Raising a lower bound with many small moment matrices: the π electrons of the radical [CH2]C(=N)F with its C2–N bond stretched to 1.65 Å

The radical C₂H₃FN (SMILES [CH2]C(=N)F, with its heavy atoms numbered from the left), with its C2–N bond stretched from 1.27 to 1.65 Å. Bond lengths in Å: C1–C2 1.39. We keep 5 electrons in 4 atom-centred combinations of ROHF/6-31G orbitals of the doublet, and freeze the other 26. They are 1 = p(C1), 2 = p(C2), 3 = p(N), 4 = p(F).

Let a_p and b_p remove an up and a down electron from orbital p, and E_pq = a_p†a_q + b_p†b_q. Then H = Σ h_pq E_pq + ½ Σ (pq|rs) (E_pq E_rs − δ_qr E_ps) is defined by these rounded integrals, with h_pq = h_qp and (pq|rs) = (qp|rs) = (rs|pq). Any others are set to zero. That can drop small repulsion integrals, apart from their mean field, which we add to h. With that and the rounding, this H is only a model of the active space. Energies are in millihartree.
h11 = −1331, h22 = −1723, h33 = −1393, h44 = −2288, h12 = −118, h13 = 8, h14 = 3, h23 = −67, h24 = −97, h34 = 6
(11|11) = 602, (11|22) = 323, (11|33) = 187, (11|44) = 215, (22|22) = 636, (22|33) = 291, (22|44) = 340, (33|33) = 694, (33|44) = 194, (44|44) = 920
(12|12) = 5, (23|23) = 2, (24|24) = 3
(11|12) = −11, (11|13) = 3, (11|14) = 4, (11|23) = −4, (11|24) = −2, (22|12) = −12, (22|23) = −8, (22|24) = −3, (33|12) = −3, (33|13) = 3, (33|23) = −6, (33|24) = −2, (33|34) = 3, (44|12) = −5, (44|14) = 4, (44|23) = −4, (44|24) = −12, (44|34) = 2

E₀ is the lowest energy of this finite-basis H for 5 electrons with total spin 1/2. ⟨H⟩ is linear in the moments γ_pq = ⟨E_pq⟩ and Γ(pq|rs) = ⟨E_pq E_rs⟩ − δ_qr γ_ps, the spin-free one- and two-electron reduced density matrices (RDMs). As H is real, we can take the state to be real, with γ_pq = γ_qp and Γ(pq|rs) = Γ(rs|pq) = Γ(qp|sr). Minimizing ⟨H⟩ over all values of the moments that meet a chosen set of necessary conditions is a semidefinite program, and gives a lower bound (the variational 2-RDM method, or bootstrap).

Our operators are the excitations E_pq, the triplet excitations M_pq = √6 b_p†a_q, the singlet pairs S_pq = b_q a_p + b_p a_q, the triplet pairs T_pq = √6 a_q a_p, the hole pairs S† and T†, and c_p = √2 a_p and c†. The square roots only clear fractions. Averaging a state over all directions of its spin leaves γ and Γ unchanged, so we always do so, for trial states too. Then γ and Γ determine the averages of our operators' products, through ⟨a_p†a_q⟩ = γ_pq/2, ⟨a_p†b_r†b_s a_q⟩ = [2Γ(pq|rs) + Γ(ps|rq)]/6 and ⟨a_p†a_r†a_s a_q⟩ = [Γ(pq|rs) − Γ(ps|rq)]/6, and the same with a and b exchanged.

The N-representability conditions that we impose are:
- Sum rules, two for the number of electrons and one for the total spin: Σ γ_pp = 5, Σ_r Γ(pq|rr) = 4γ_pq and Σ Γ(pq|qp) = −4.
- The square O†O has ⟨O†O⟩ ≥ 0 for every real combination O of the operators in a chosen basis, so that their moment matrix ⟨A†B⟩ is positive semidefinite. It has a block for each type of operator, and the constant 1 counts as type E. Complete blocks give the P (S, T), Q (S†, T†) and G (E, M) conditions.

For a cubic operator O, the three-body terms cancel in the anticommutator {O†, O} = O†O + OO†, which we take as its square. So ⟨{O†, O}⟩ ≥ 0 is one more condition on the same moments (Erdahl). Cubic operators in the basis get blocks of their own, with entries ⟨{A†, B}⟩. The blocks Ec and Ma hold the products E_pq c_r (spin 1/2) and M_pq a_r (spin 3/2), and if complete they give the T2 condition. Sc and Ta hold S_pq c_r (spin 1/2) and T_pq a_r (spin 3/2), and give T1. Not all are independent, as S_pq c_r + S_qr c_p + S_rp c_q = 0.

This H is small enough to diagonalize, so we do that first. To make a trial state, we take the main kets of the exact lowest state, and optimize and round their amplitudes. This trial state, which we don't normalize, gives an upper bound. In its kets, pq creates the singlet pair a_p†b_q† + a_q†b_p†, pp creates a_p†b_p†, and a lone p creates a_p†.
ψ = 500|12 44 3⟩ + 348|22 44 3⟩ + 334|11 44 3⟩ − 148|33 44 1⟩ − 130|14 22 3⟩ − 121|22 44 1⟩ − 121|23 44 1⟩ − 84|33 44 2⟩ + 76|11 24 3⟩ + 69|11 44 2⟩ − 36|24 33 1⟩ − 26|13 22 4⟩ + 17|22 33 4⟩ − 13|11 22 4⟩ + 8|11 22 3⟩ − 4|22 33 1⟩
Its energy is U ≈ −6022.383, and its correlation energy, counted from the determinant of its most occupied natural orbitals, is 39. The orbitals hold 1.00, 1.03, 1.01 and 1.96 electrons. By the gap we mean U minus the lower bound, and by a gain or loss a rise or fall of the lower bound. We also use E₀ to judge our progress and decide when to stop.

We start with every linear and quadratic operator in the basis. The bound is then −6023.438.

Small matrices are cheaper than large ones, so instead of enlarging that basis we now choose small sets of operators of one type, and require each set's own moment matrix to be positive semidefinite. Sets may overlap. A step can start a new set, extend one, or merge two, and its cost is the number of new entries below the diagonal. At each step we look for moves that would rule out the current minimizer, and shortlist them by cheap estimates that use ψ. We try each candidate by solving again, and keep the one that gains most for its cost. Those that we show or work through are picked afterwards: the best of each sort of move, and a random sample of the others. Choices are made before rounding, and ties or very near ties are broken arbitrarily. Gains, losses and computed bounds follow from the rounded gaps, so a very small gain or loss shows as zero. Moments, matrix entries, weights and other diagnostics are each rounded from unrounded values, so they can disagree in the last digits, or show as zero when small. Numbers are computed in floating point unless they are called proved. Proved bounds are rounded outwards, and the windows between them come from the printed numbers, as do percentages. By the minimizer we mean the optimal moments, taken near their analytic centre if they aren't unique.

The dual solution is a certificate: it writes ⟨H⟩ as the bound plus nonnegative terms, such as weighted squares. A term's slack is its value in ψ, so the slacks add up to the gap and show where the bound, or ψ, falls short. In a tight certificate, an operator's square can therefore have a large weight only if the operator nearly annihilates ψ. A certificate's split into squares isn't unique, so squares that we quote in different places can come from different splits.

Step 1. The gap is 1.055. We try 9 candidates, and show 5.
Slack in each block or other part of the certificate, leaving out any that rounds to zero: E 0.07, M 0.59, S 0.24, S† 0.14, T† 0.02.
The minimizer has Γ(11|13) = 0.032 (0.029 in ψ; coefficient 6 in ⟨H⟩, counting every term with this moment). For A = S33c1, B = S11c3 and C = S22c1,
⟨{A†, A}⟩ = 8 − 4γ11 − 8γ33 + 4Γ(11|33) + 4Γ(33|33) = 0.1627
⟨{A†, B}⟩ = 4γ13 − 4Γ(11|13) − 4Γ(13|33) = −0.3988, ⟨{B†, B}⟩ = 8 − 8γ11 − 4γ33 + 4Γ(11|11) + 4Γ(11|33) = 0.964
⟨{A†, C}⟩ = 4Γ(23|23) = 0.147, ⟨{B†, C}⟩ = −4Γ(12|32) = −0.387, ⟨{C†, C}⟩ = 8 − 4γ11 − 8γ22 + 4Γ(11|22) + 4Γ(22|22) = 0.27
So O = A + 0.45B + 0.1C has ⟨{O†, O}⟩ = −0.0037, against 0.0034 in ψ.
candidate | a violated O | ⟨{O†, O}⟩ | in ψ | cost | gain
start {S11c2, S11c4, S23c1} | S11c2 + 0.25 S23c1 − 0.2 S11c4 | −0.014 | 0.0052 | 3 | 0.233
start {S11c3, S22c1, S24c1, S33c1} | S33c1 + 0.9 S22c1 + 0.8 S11c3 − 0.4 S24c1 | −0.026 | 0.011 | 6 | 0.119
start {S11c3, S22c1, S33c1} | S33c1 + 0.45 S11c3 + 0.1 S22c1 | −0.0037 | 0.0034 | 3 | 0.009
start {S11c3, S33c1} | S33c1 + 0.4 S11c3 | −0.0021 | 0.0025 | 1 | 0.004
start {S13c2, S13c4, S23c1, S33c2} | S13c2 + S33c2 − 0.7 S23c1 − 0.4 S13c4 | −0.089 | 0.026 | 6 | 0.534
We start {S13c2, S13c4, S23c1, S33c2}.

Step 2. The gap is 0.521. We try 18 candidates, and show 6.
The minimizer has γ13 = 0.0177 (0.0193 in ψ; coefficient 16 in ⟨H⟩) and Γ(12|32) = 0.0956 (0.0943 in ψ; coefficient 0 in ⟨H⟩). For A = S33c1, B = S11c3, C = S22c1 and D = S12c4,
⟨{A†, A}⟩ = 8 − 4γ11 − 8γ33 + 4Γ(11|33) + 4Γ(33|33) = 0.1615
⟨{A†, B}⟩ = 4γ13 − 4Γ(11|13) − 4Γ(13|33) = −0.4015, ⟨{B†, B}⟩ = 8 − 8γ11 − 4γ33 + 4Γ(11|11) + 4Γ(11|33) = 0.999
⟨{A†, C}⟩ = 4Γ(23|23) = 0.1469, ⟨{B†, C}⟩ = −4Γ(12|32) = −0.3823, ⟨{C†, C}⟩ = 8 − 4γ11 − 8γ22 + 4Γ(11|22) + 4Γ(22|22) = 0.269
⟨{A†, D}⟩ = −2Γ(23|43) = 0.019, ⟨{B†, D}⟩ = 2Γ(12|34) = −0.046, ⟨{C†, D}⟩ = 2γ24 + 2Γ(12|41) − 2Γ(22|24) = −0.540, ⟨{D†, D}⟩ = 4 − 2γ11 − 2γ22 − 2γ44 + 2Γ(11|22) + Γ(11|44) + 2Γ(12|21) + Γ(22|44) = 2.67
So O = A + 0.64B + 0.6C + 0.13D has ⟨{O†, O}⟩ = −0.0055, against 0.0041 in ψ.
candidate | a violated O | ⟨{O†, O}⟩ | in ψ | cost | gain
add S11c2 to {S13c2, S13c4, S23c1, S33c2} | S13c2 + 0.74 S33c2 − 0.72 S23c1 − 0.4 S13c4 − 0.1 S11c2 | −0.00042 | 0.022 | 4 | 0.005
add S14c3 to {S13c2, S13c4, S23c1, S33c2} | S13c2 − 0.5 S23c1 − 0.3 S13c4 − 0.1 S14c3 | −0.0090 | 0.00083 | 4 | 0.299
add S23c4 to {S13c2, S13c4, S23c1, S33c2} | S33c2 + 0.8 S13c2 − 0.63 S23c1 − 0.23 S13c4 − 0.1 S23c4 | −0.0035 | 0.015 | 4 | 0.046
add S24c3 to {S13c2, S13c4, S23c1, S33c2} | S13c2 − 0.7 S23c1 + 0.6 S33c2 − 0.44 S13c4 − 0.1 S24c3 | −0.0069 | 0.013 | 4 | 0.094
start {S11c3, S12c4, S22c1, S33c1} | S33c1 + 0.64 S11c3 + 0.6 S22c1 + 0.13 S12c4 | −0.0055 | 0.0041 | 6 | 0.008
start {S11c3, S13c2, S33c1, S33c2} | S33c1 − 0.6 S33c2 + 0.4 S11c3 + 0.2 S13c2 | −0.0047 | 0.0028 | 6 | 0.023
We add S14c3 to {S13c2, S13c4, S23c1, S33c2}.

Step 3. The gap is 0.222. We try 18 candidates, and show 8.
candidate | a violated O | ⟨{O†, O}⟩ | in ψ | cost | gain
add S11c4 to {S13c2, S13c4, S14c3, S23c1, S33c2} | S13c2 + 0.98 S33c2 − 0.72 S23c1 − 0.5 S13c4 − 0.14 S14c3 + 0.02 S11c4 | −0.00017 | 0.0043 | 5 | 0.002
add S22c1 to {S13c2, S13c4, S14c3, S23c1, S33c2} | S33c2 + 0.75 S13c2 − 0.6 S23c1 − 0.43 S13c4 − 0.13 S14c3 − 0.1 S22c1 | −0.0025 | 0.0041 | 5 | 0.024
add S22c3 to {S13c2, S13c4, S14c3, S23c1, S33c2} | S33c2 + 0.87 S13c2 − 0.65 S23c1 − 0.46 S13c4 − 0.14 S14c3 + 0.03 S22c3 | −0.00038 | 0.0038 | 5 | 0.003
add S33c1 to {S13c2, S13c4, S14c3, S23c1, S33c2} | S33c2 + 0.94 S13c2 − 0.69 S23c1 − 0.48 S13c4 − 0.14 S14c3 − 0.04 S33c1 | −0.00018 | 0.0041 | 5 | 0.001
add S33c4 to {S13c2, S13c4, S14c3, S23c1, S33c2} | S33c2 + 0.7 S13c2 − 0.54 S23c1 − 0.3 S33c4 − 0.2 S13c4 − 0.1 S14c3 | −0.0040 | 0.0025 | 5 | 0.056
start {S11c2, S11c3, S33c1} | S33c1 + 0.4 S11c3 + 0.07 S11c2 | −0.00052 | 0.0015 | 3 | 0.000
start {S11c3, S12c4, S22c1, S33c1} | S33c1 + 0.6 S11c3 + 0.5 S22c1 + 0.1 S12c4 | −0.0050 | 0.0031 | 6 | 0.007
start {S11c3, S22c1, S24c1, S33c1} | S33c1 + 0.64 S11c3 + 0.6 S22c1 − 0.2 S24c1 | −0.0053 | 0.0042 | 6 | 0.008
We add S33c4 to {S13c2, S13c4, S14c3, S23c1, S33c2}.

Step 4. The gap is 0.166. We try 18 candidates, and show 5.
Terms with most slack, taking at most one from each block: the square of S12 − 0.86 S11 − 0.8 S22 + 0.32 S24 + … with weight 24 has 0.027; the square of E11 − 0.68 E41 − 0.63 E33 − 0.57 E22 + … with weight 64 has 0.027.
candidate | a violated O | ⟨{O†, O}⟩ | in ψ | cost | gain
add S11c3 to {S13c2, S13c4, S14c3, S23c1, S33c2, S33c4} | S33c2 − 0.3 S33c4 − 0.21 S23c1 + 0.04 S11c3 − 0.03 S14c3 | −0.00043 | 0.00082 | 6 | 0.025
add S12c4 to {S13c2, S13c4, S14c3, S23c1, S33c2, S33c4} | (no short one found with round coefficients and a sizeable violation) | – | – | 6 | 0.006
start {S11c3, S12c3, S13c2, S33c1} | S33c1 + 0.4 S11c3 + 0.3 S13c2 + 0.14 S12c3 | −0.0057 | 0.0025 | 6 | 0.029
start {S11c3, S22c1, S24c1, S33c1} | S33c1 + 0.6 S11c3 + 0.5 S22c1 − 0.2 S24c1 | −0.0059 | 0.0029 | 6 | 0.011
start {S11c3, S33c1, S33c2} | S33c1 + 0.4 S11c3 − 0.2 S33c2 | −0.0024 | 0.00073 | 3 | 0.007
We start {S11c3, S12c3, S13c2, S33c1}.

Step 5. The gap is 0.137. We try 18 candidates, and show 4.
Slack by part: E 0.032, M 0.018, S 0.016, S† 0.023, T† 0.011, Sc 0.037.
candidate | a violated O | ⟨{O†, O}⟩ | in ψ | cost | gain
add S11c2 to {S13c2, S13c4, S14c3, S23c1, S33c2, S33c4} | (no short one found with round coefficients and a sizeable violation) | – | – | 6 | 0.014
add S11c3 to {S13c2, S13c4, S14c3, S23c1, S33c2, S33c4} | S33c2 − 0.32 S33c4 − 0.24 S23c1 + 0.07 S13c2 + 0.04 S11c3 − 0.04 S14c3 | −0.00015 | 0.00089 | 6 | 0.019
add S11c4 to {S13c2, S13c4, S14c3, S23c1, S33c2, S33c4} | (no short one found with round coefficients and a sizeable violation) | – | – | 6 | 0.003
add S22c3 to {S13c2, S13c4, S14c3, S23c1, S33c2, S33c4} | S33c2 − 0.25 S33c4 − 0.2 S23c1 − 0.05 S14c3 + 0.04 S22c3 − 0.02 S13c4 | −0.00011 | 0.00052 | 6 | 0.009
We add S11c3 to {S13c2, S13c4, S14c3, S23c1, S33c2, S33c4}.

Step 6. The gap is 0.118. We try 19 candidates, and show 7.
Terms with most slack: the square of S13c2 + 0.94 S33c2 − 0.7 S23c1 − 0.35 S13c4 + … with weight 15 has 0.022; the square of M42 − 0.46 M41 − 0.25 M43 + 0.24 M22 + … with weight 63 has 0.019; the square of E33 − 0.66 E11 + 0.59 E41 − 0.38 + … with weight 78 has 0.019.
The minimizer has γ13 = 0.0188 (0.0193 in ψ; coefficient 16 in ⟨H⟩). For A = S33c1, B = S11c3, C = S33c2 and D = S33c4,
⟨{A†, A}⟩ = 8 − 4γ11 − 8γ33 + 4Γ(11|33) + 4Γ(33|33) = 0.16280
⟨{A†, B}⟩ = 4γ13 − 4Γ(11|13) − 4Γ(13|33) = −0.40073, ⟨{B†, B}⟩ = 8 − 8γ11 − 4γ33 + 4Γ(11|11) + 4Γ(11|33) = 1.00050
⟨{A†, C}⟩ = −4γ12 + 4Γ(12|33) = 0.02210, ⟨{B†, C}⟩ = −4Γ(12|13) = −0.02836, ⟨{C†, C}⟩ = 8 − 4γ22 − 8γ33 + 4Γ(22|33) + 4Γ(33|33) = 0.0631
⟨{A†, D}⟩ = −4γ14 + 4Γ(14|33) = −0.0086, ⟨{B†, D}⟩ = −4Γ(13|14) = 0.0126, ⟨{C†, D}⟩ = −4γ24 + 4Γ(24|33) = 0.0495, ⟨{D†, D}⟩ = 8 − 8γ33 − 4γ44 + 4Γ(33|33) + 4Γ(33|44) = 0.253
So O = A + 0.4B − 0.22C + 0.06D has ⟨{O†, O}⟩ = −0.00021, against 0.00013 in ψ.
candidate | a violated O | ⟨{O†, O}⟩ | in ψ | cost | gain
add S13c4 to {S11c3, S12c3, S13c2, S33c1} | S33c1 + 0.4 S11c3 + 0.4 S13c2 + 0.16 S12c3 − 0.06 S13c4 | −0.00040 | 0.0016 | 4 | 0.002
add S34c1 to {S11c3, S12c3, S13c2, S33c1} | S33c1 + 0.4 S11c3 + 0.3 S13c2 + 0.12 S12c3 + 0.04 S34c1 | −0.00072 | 0.00070 | 4 | 0.005
add S34c2 to {S11c3, S12c3, S13c2, S33c1} | S33c1 + 0.4 S11c3 + 0.33 S13c2 + 0.14 S12c3 + 0.05 S34c2 | −0.00082 | 0.00083 | 4 | 0.005
add S22c4 to {S11c3, S13c2, S13c4, S14c3, S23c1, S33c2, S33c4} | (no short one found with round coefficients and a sizeable violation) | – | – | 7 | 0.007
add S33c1 to {S11c3, S13c2, S13c4, S14c3, S23c1, S33c2, S33c4} | S33c1 + 0.9 S13c2 − 0.5 S23c1 + 0.4 S11c3 − 0.3 S13c4 − 0.1 S14c3 | −0.0061 | 0.00058 | 7 | 0.012
add S44c3 to {S11c3, S13c2, S13c4, S14c3, S23c1, S33c2, S33c4} | (no short one found with round coefficients and a sizeable violation) | – | – | 7 | 0.003
start {S11c3, S33c1, S33c2, S33c4} | S33c1 + 0.4 S11c3 − 0.22 S33c2 + 0.06 S33c4 | −0.00021 | 0.00013 | 6 | 0.001
We add S33c1 to {S11c3, S13c2, S13c4, S14c3, S23c1, S33c2, S33c4}.

Step 7. The gap is 0.106. We try 14 candidates, and show 7.
The minimizer has Γ(23|32) = −0.2699 (−0.2723 in ψ; coefficient 2 in ⟨H⟩) and Γ(23|34) = −0.162 (−0.158 in ψ; coefficient 0 in ⟨H⟩). For A = T12a3, B = T13a4, C = T12a4 and D = T23a4,
⟨{A†, A}⟩ = 6 − 3γ11 − 3γ22 − 3γ33 + Γ(11|22) + Γ(11|33) − Γ(12|21) − Γ(13|31) + Γ(22|33) − Γ(23|32) = 0.076147
⟨{A†, B}⟩ = 3γ24 − Γ(11|24) + Γ(12|41) + Γ(23|34) − Γ(24|33) = −0.35025, ⟨{B†, B}⟩ = 6 − 3γ11 − 3γ33 − 3γ44 + Γ(11|33) + Γ(11|44) − Γ(13|31) − Γ(14|41) + Γ(33|44) − Γ(34|43) = 1.6207
⟨{A†, C}⟩ = −3γ34 + Γ(11|34) − Γ(13|41) + Γ(22|34) − Γ(23|42) = −0.08207, ⟨{B†, C}⟩ = −3γ23 + Γ(11|23) − Γ(12|31) + Γ(23|44) − Γ(24|43) = 0.3638, ⟨{C†, C}⟩ = 6 − 3γ11 − 3γ22 − 3γ44 + Γ(11|22) + Γ(11|44) − Γ(12|21) − Γ(14|41) + Γ(22|44) − Γ(24|42) = 0.1087
⟨{A†, D}⟩ = −3γ14 − Γ(12|24) − Γ(13|34) + Γ(14|22) + Γ(14|33) = −0.2723, ⟨{B†, D}⟩ = −3γ12 + Γ(12|33) + Γ(12|44) − Γ(13|32) − Γ(14|42) = 1.2423, ⟨{C†, D}⟩ = 3γ13 + Γ(12|23) − Γ(13|22) − Γ(13|44) + Γ(14|43) = 0.2737, ⟨{D†, D}⟩ = 6 − 3γ22 − 3γ33 − 3γ44 + Γ(22|33) + Γ(22|44) − Γ(23|32) − Γ(24|42) + Γ(33|44) − Γ(34|43) = 1.19
So O = A + 0.17B + 0.13C + 0.02D has ⟨{O†, O}⟩ = −0.000066, against 0.00048 in ψ.
candidate | a violated O | ⟨{O†, O}⟩ | in ψ | cost | gain
add S12c4 to {S11c3, S13c2, S13c4, S14c3, S23c1, S33c1, S33c2, S33c4} | (no short one found with round coefficients and a sizeable violation) | – | – | 8 | 0.004
add S23c4 to {S11c3, S13c2, S13c4, S14c3, S23c1, S33c1, S33c2, S33c4} | S13c2 − 0.62 S23c1 + 0.6 S33c2 − 0.32 S13c4 − 0.12 S14c3 − 0.07 S23c4 | −0.00029 | 0.0012 | 8 | 0.008
add S24c1 to {S11c3, S13c2, S13c4, S14c3, S23c1, S33c1, S33c2, S33c4} | (no short one found with round coefficients and a sizeable violation) | – | – | 8 | 0.009
add S24c3 to {S11c3, S13c2, S13c4, S14c3, S23c1, S33c1, S33c2, S33c4} | (no short one found with round coefficients and a sizeable violation) | – | – | 8 | 0.005
add S44c1 to {S11c3, S13c2, S13c4, S14c3, S23c1, S33c1, S33c2, S33c4} | (no short one found with round coefficients and a sizeable violation) | – | – | 8 | 0.002
add S44c2 to {S11c3, S13c2, S13c4, S14c3, S23c1, S33c1, S33c2, S33c4} | (no short one found with round coefficients and a sizeable violation) | – | – | 8 | 0.002
start {T12a3, T12a4, T13a4, T23a4} | T12a3 + 0.17 T13a4 + 0.13 T12a4 + 0.02 T23a4 | −0.000066 | 0.00048 | 6 | 0.000
We add S24c1 to {S11c3, S13c2, S13c4, S14c3, S23c1, S33c1, S33c2, S33c4}.

Step 8. The gap is 0.097. We try 11 candidates, and show 4.
Slack by part: E 0.018, M 0.019, S 0.018, S† 0.014, T† 0.009, Sc 0.019.
The minimizer has Γ(12|24) = 0.2709 (0.2683 in ψ; coefficient 0 in ⟨H⟩). For A = S11c2, B = S12c4, C = S12c3 and D = S22c3,
⟨{A†, A}⟩ = 8 − 8γ11 − 4γ22 + 4Γ(11|11) + 4Γ(11|22) = 0.098912
⟨{A†, B}⟩ = 2γ14 − 2Γ(11|14) + 2Γ(12|24) = 0.36785, ⟨{B†, B}⟩ = 4 − 2γ11 − 2γ22 − 2γ44 + 2Γ(11|22) + Γ(11|44) + 2Γ(12|21) + Γ(22|44) = 2.6617
⟨{A†, C}⟩ = 2γ13 − 2Γ(11|13) + 2Γ(12|23) = 0.34989, ⟨{B†, C}⟩ = −2γ34 + Γ(11|34) + Γ(22|34) = −0.02590, ⟨{C†, C}⟩ = 4 − 2γ11 − 2γ22 − 2γ33 + 2Γ(11|22) + Γ(11|33) + 2Γ(12|21) + Γ(22|33) = 2.6216
⟨{A†, D}⟩ = −4Γ(12|13) = −0.02375, ⟨{B†, D}⟩ = 2Γ(12|43) = −0.0812, ⟨{C†, D}⟩ = −4γ12 + 4Γ(12|22) + 2Γ(12|33) = 0.0726, ⟨{D†, D}⟩ = 8 − 8γ22 − 4γ33 + 4Γ(22|22) + 4Γ(22|33) = 1.070
So O = A − 0.14B − 0.135C + 0.02D has ⟨{O†, O}⟩ = −0.000047, against 0.00081 in ψ.
candidate | a violated O | ⟨{O†, O}⟩ | in ψ | cost | gain
add S12c4 to {S11c3, S13c2, S13c4, S14c3, S23c1, S24c1, S33c1, S33c2, S33c4} | (no short one found with round coefficients and a sizeable violation) | – | – | 9 | 0.001
add S23c4 to {S11c3, S13c2, S13c4, S14c3, S23c1, S24c1, S33c1, S33c2, S33c4} | S13c2 − 0.5 S23c1 − 0.33 S13c4 + 0.28 S33c4 − 0.11 S23c4 − 0.1 S14c3 | −0.00028 | 0.00084 | 9 | 0.006
add S34c2 to {S11c3, S13c2, S13c4, S14c3, S23c1, S24c1, S33c1, S33c2, S33c4} | (no short one found with round coefficients and a sizeable violation) | – | – | 9 | 0.000
start {S11c2, S12c3, S12c4, S22c3} | S11c2 − 0.14 S12c4 − 0.135 S12c3 + 0.02 S22c3 | −0.000047 | 0.00081 | 6 | 0.000
We add S23c4 to {S11c3, S13c2, S13c4, S14c3, S23c1, S24c1, S33c1, S33c2, S33c4}.

Step 9. The gap is 0.091. We try 10 candidates, and show 6.
candidate | a violated O | ⟨{O†, O}⟩ | in ψ | cost | gain
add S11c4 to {S11c3, S13c2, S13c4, S14c3, S23c1, S23c4, S24c1, S33c1, S33c2, S33c4} | (no short one found with round coefficients and a sizeable violation) | – | – | 10 | 0.001
add S12c4 to {S11c3, S13c2, S13c4, S14c3, S23c1, S23c4, S24c1, S33c1, S33c2, S33c4} | (no short one found with round coefficients and a sizeable violation) | – | – | 10 | 0.001
add S14c2 to {S11c3, S13c2, S13c4, S14c3, S23c1, S23c4, S24c1, S33c1, S33c2, S33c4} | (no short one found with round coefficients and a sizeable violation) | – | – | 10 | 0.001
add S22c3 to {S11c3, S13c2, S13c4, S14c3, S23c1, S23c4, S24c1, S33c1, S33c2, S33c4} | (no short one found with round coefficients and a sizeable violation) | – | – | 10 | 0.002
add S22c4 to {S11c3, S13c2, S13c4, S14c3, S23c1, S23c4, S24c1, S33c1, S33c2, S33c4} | (no short one found with round coefficients and a sizeable violation) | – | – | 10 | 0.002
add S34c2 to {S11c3, S13c2, S13c4, S14c3, S23c1, S23c4, S24c1, S33c1, S33c2, S33c4} | (no short one found with round coefficients and a sizeable violation) | – | – | 10 | 0.001
We add S22c3 to {S11c3, S13c2, S13c4, S14c3, S23c1, S23c4, S24c1, S33c1, S33c2, S33c4}.

Step 10. The gap is 0.089. We try 8 candidates, and show 6.
candidate | a violated O | ⟨{O†, O}⟩ | in ψ | cost | gain
add S12c4 to {S11c3, S13c2, S13c4, S14c3, S22c3, S23c1, S23c4, S24c1, S33c1, S33c2, S33c4} | (no short one found with round coefficients and a sizeable violation) | – | – | 11 | 0.001
add S14c2 to {S11c3, S13c2, S13c4, S14c3, S22c3, S23c1, S23c4, S24c1, S33c1, S33c2, S33c4} | (no short one found with round coefficients and a sizeable violation) | – | – | 11 | 0.001
add S22c1 to {S11c3, S13c2, S13c4, S14c3, S22c3, S23c1, S23c4, S24c1, S33c1, S33c2, S33c4} | (no short one found with round coefficients and a sizeable violation) | – | – | 11 | 0.002
add S24c3 to {S11c3, S13c2, S13c4, S14c3, S22c3, S23c1, S23c4, S24c1, S33c1, S33c2, S33c4} | (no short one found with round coefficients and a sizeable violation) | – | – | 11 | 0.007
add S34c2 to {S11c3, S13c2, S13c4, S14c3, S22c3, S23c1, S23c4, S24c1, S33c1, S33c2, S33c4} | S33c2 − 0.39 S13c2 + 0.29 S22c3 − 0.27 S11c3 + 0.12 S13c4 + 0.11 S34c2 | −0.00022 | 0.00042 | 11 | 0.007
add S44c3 to {S11c3, S13c2, S13c4, S14c3, S22c3, S23c1, S23c4, S24c1, S33c1, S33c2, S33c4} | (no short one found with round coefficients and a sizeable violation) | – | – | 11 | 0.001
We add S24c3 to {S11c3, S13c2, S13c4, S14c3, S22c3, S23c1, S23c4, S24c1, S33c1, S33c2, S33c4}.

We stop here, because the gap meets our target of 0.086. We did try 9 more candidates, which would have gained up to 0.007, but we leave them out. We end with 2 sets and 72 entries, for which the bound is −6022.465 and the gap is 0.082:
set | loss if removed
S11c3, S12c3, S13c2, S33c1 | 0.000
S11c3, S13c2, S13c4, S14c3, S22c3, S23c1, S23c4, S24c1, S24c3, S33c1, S33c2, S33c4 | 0.954
Merging all the sets of each type would take 78 entries and leave a gap of 0.082.

Completing every cubic block would leave a gap of 0.019.

The sum-of-squares certificate for the conditions that we chose, rounded to rational numbers and verified in exact arithmetic, proves E₀ ≥ −6022.466. These are some of its main squares:
weight | operator | slack
59 | E11 + 0.7 E42 − 0.44 E41 − 0.96 + … | 0.004
54 | S11† + 0.55 S12† + 0.33 S14† − 0.27 S22† + … | 0.002
47 | S11 − 0.93 S12 + 0.52 S22 + 0.23 S13 + … | 0.012
30 | S33c2 − 0.37 S23c1 + 0.36 S13c2 − 0.27 S33c1 + … | 0.014
12 | S13c2 − 0.53 S23c1 + 0.45 S33c1 + 0.41 S11c3 + … | 0.006
6.4 | S33c1 + 0.21 S22c3 + 0.19 S11c3 + 0.16 S33c4 + … | 0.001
To see why S11 and S12 go together, note that S11|11 44 3⟩ = S12|12 44 3⟩. These kets have amplitudes 334 and 500 in ψ, so they cancel in S11 − 0.67 S12. Its square averages to 0.031 in ψ, against 0.53 for S11 alone.
Note that S33c1|33 44 1⟩ = S11c3|11 44 3⟩. These kets have amplitudes −148 and 334 in ψ, so they cancel in S33c1 + 0.44 S11c3. Its square averages to 0.0043 in ψ, against 0.16 for S33c1 alone.
Note that S33c1|33 44 1⟩ = S22c3|22 44 3⟩. These kets have amplitudes −148 and 348 in ψ, so they cancel in S33c1 + 0.43 S22c3. Its square averages to 0.035 in ψ, against 0.16 for S33c1 alone.

With the trial state, we have proved −6022.466 ≤ E₀ ≤ −6022.382, a window of 0.084, or 0.22% of ψ's correlation energy. Our earlier diagonalization gave E₀ ≈ −6022.402, so the lower bound is off by 0.064 and the upper by 0.020.